Borromean windows of AABC and its parts, in exponential wells

Particles move in the three-dimensional continuum at zero total momentum, with H = Σkᵢpᵢ² + gΣxᵢⱼ v(rᵢⱼ), p = −i∇ and v(r) = −exp(−r). Here k = ħ²/2m is 1/4 for A, 1 for B and 1/5 for C, and x is 0 for AA, 1 for AB, 0.25 for AC and 0.96 for BC. Like particles are bosons. For AAB, AAC, ABC and AABC, numbered as written, bound the critical g above which H has negative spectrum. Which can be bound while none of their parts is?

Bounds are rounded outwards (lower ones down, upper ones up), which can only narrow a proved window. The table's ratios come from the printed bounds, and are also rounded outwards.

Counting nodes at zero energy shows that p² + gv first binds at g₀ ∈ [1.4457, 1.4458]. So a pair binds at g₀(kᵢ + kⱼ)/x, which is in [1.807, 1.808] for AB, [2.602, 2.603] for AC and [1.807, 1.808] for BC.
If the kinetic energy T is at least Σaᵢⱼpᵢⱼ², with each pᵢⱼ conjugate to rᵢⱼ, then H ≥ 0 for g ≤ g₀ min(a/x). The naive shares (kᵢ + kⱼ)/(number of bodies − 1) drop each pair's overall motion, and Hall and Post's (kᵢ + kⱼ)(mᵢ + mⱼ)/Σm do not. Better still, take a simplex with squared edges Dᵢⱼ, put (Dⱼₗ − Dᵢₗ)/2Dᵢⱼ of each spectator's pₗ into pᵢⱼ, match T whenever pᵢ = −pⱼ and the rest vanish, and tune D until a is nearly proportional to x. Shares and their equations are exact rationals, used unrounded, and decimals of a/x are rounded down. In the other direction, a trial state has negative energy above g = ⟨T⟩/⟨−Σxv⟩.

AAB. For AB, the naive a/x = 5/8 gives 0.903, and Hall and Post's 25/36 gives 1.003. Edges D₁₂ = 300 and D₁₃ = 301 give p₁₂ = (p₁ − p₂)/2 and p₁₃ = (p₁ − p₃)/2 + (1/602)p₂. Matching needs
a₁₂ + 0.4967 a₁₃ ≈ 0.5
(1/4) a₁₂ + 1.2517 a₁₃ ≈ 1.25
so T ≈ 0.004415 p₁₂² + 0.9978 (p₁₃² + p₂₃²). Now a/x ≥ 0.9977, and nothing binds up to 1.442. A Gaussian with ⟨r²⟩ ≈ (15.1, 15.1) has ⟨T⟩ ≤ 0.2987 and ⟨Σxv⟩ ≤ −0.1366, so its energy is negative from g = 2.187.

AAC. For AC, the naive a/x = 9/10 gives 1.301, and Hall and Post's 1.246 gives 1.801. Edges D₁₂ = 26 and D₁₃ = 17 give p₁₂ = (p₁ − p₂)/2 and p₁₃ = (p₁ − p₃)/2 − (9/34)p₂. Matching needs
a₁₂ + 1.1696 a₁₃ ≈ 0.5
(1/4) a₁₂ + 1.0554 a₁₃ ≈ 0.45
so T ≈ 0.001814 p₁₂² + 0.4260 (p₁₃² + p₂₃²). Now a/x ≥ 1.703, and nothing binds up to 2.462. A Gaussian with ⟨r²⟩ ≈ (23.1, 15.1) has ⟨T⟩ ≤ 0.1275 and ⟨Σxv⟩ ≤ −0.03416, so its energy is negative from g = 3.733.

ABC. For AB, AC and BC, the naive a/x = (5/8, 9/10, 5/8) gives 0.903, and Hall and Post's (5/8, 1.620, 3/4) gives 0.903. Edges D₁₂ = 34, D₁₃ = 25 and D₂₃ = 33 give p₁₂ = (p₁ − p₂)/2 + (2/17)p₃, p₁₃ = (p₁ − p₃)/2 − (1/50)p₂ and p₂₃ = (p₂ − p₃)/2 − (3/22)p₁. Matching needs
a₁₂ + 0.2704 a₁₃ + 0.4050 a₂₃ ≈ 1.25
0.1462 a₁₂ + a₁₃ + 0.1322 a₂₃ ≈ 0.45
0.3815 a₁₂ + 0.2304 a₁₃ + a₂₃ ≈ 1.2
so T ≈ 0.8585 p₁₂² + 0.2157 p₁₃² + 0.8228 p₂₃². Now a/x ≥ (0.8584, 0.8627, 0.8570), and nothing binds up to 1.238. A Gaussian with ⟨r²⟩ ≈ (15.9, 12.0, 15.4) has ⟨T⟩ ≤ 0.2821 and ⟨Σxv⟩ ≤ −0.1501, so its energy is negative from g = 1.880.

AABC. For AB, AC and BC, the naive a/x = (5/12, 3/5, 5/12) gives 0.602, and Hall and Post's (0.4464, 1.157, 15/28) gives 0.645. Edges D₁₂ = 70, D₁₃ = 71, D₁₄ = 55 and D₃₄ = 62 give p₁₂ = (p₁ − p₂)/2, p₁₃ = (p₁ − p₃)/2 + (1/142)p₂ + (7/142)p₄, p₁₄ = (p₁ − p₄)/2 − (3/22)p₂ − (9/110)p₃ and p₃₄ = (p₃ − p₄)/2 − (4/31)(p₁ + p₂). Matching needs
a₁₂ + 0.4860 a₁₃ + 0.8099 a₁₄ ≈ 0.5
(1/4) a₁₂ + 1.2571 a₁₃ + 0.3415 a₁₄ + 0.3957 a₃₄ ≈ 1.25
(1/4) a₁₂ + 0.2049 a₁₃ + 1.1322 a₁₄ + 0.1376 a₃₄ ≈ 0.45
0.6035 a₁₃ + 0.3498 a₁₄ + a₃₄ ≈ 1.2
so T ≈ 0.001093 p₁₂² + 0.7249 (p₁₃² + p₂₃²) + 0.1810 (p₁₄² + p₂₄²) + 0.6993 p₃₄². Now a/x ≥ (0.7248, 0.7240, 0.7284), and nothing binds up to 1.046. A Gaussian with ⟨r²⟩ ≈ (16.1, 16.3, 12.8, 14.4) has ⟨T⟩ ≤ 0.3736 and ⟨Σxv⟩ ≤ −0.2351, so its energy is negative from g = 1.590.

Sums of correlated Gaussians (their number and time in brackets) give upper bounds. The last column is the critical g relative to the g at which one of the cluster's pairs first binds, so it is at most 1.
cluster | critical g ≥ | ≤, small basis | ≤, large basis | ratio
AAB | 1.442 | 1.676 (8, 0.2 s) | 1.667 (32, 1.4 s) | [0.797, 0.923]
AAC | 2.462 | 2.635 (8, 0.1 s) | 2.594 (32, 1 s) | [0.945, 0.997]
ABC | 1.238 | 1.509 (8, 0.1 s) | 1.489 (32, 0.9 s) | [0.684, 0.825]
AABC | 1.046 | 1.333 (10, 0.3 s) | 1.323 (48, 5.9 s) | [0.578, 0.733]
AAB is bound with no bound part for 1.667 < g ≤ 1.807. AAC is bound with no bound part for 2.594 < g ≤ 2.602. ABC is bound with no bound part for 1.489 < g ≤ 1.807. AABC has negative spectrum before any pair does, but ABC is only excluded up to 1.238, so which of them binds first is undecided.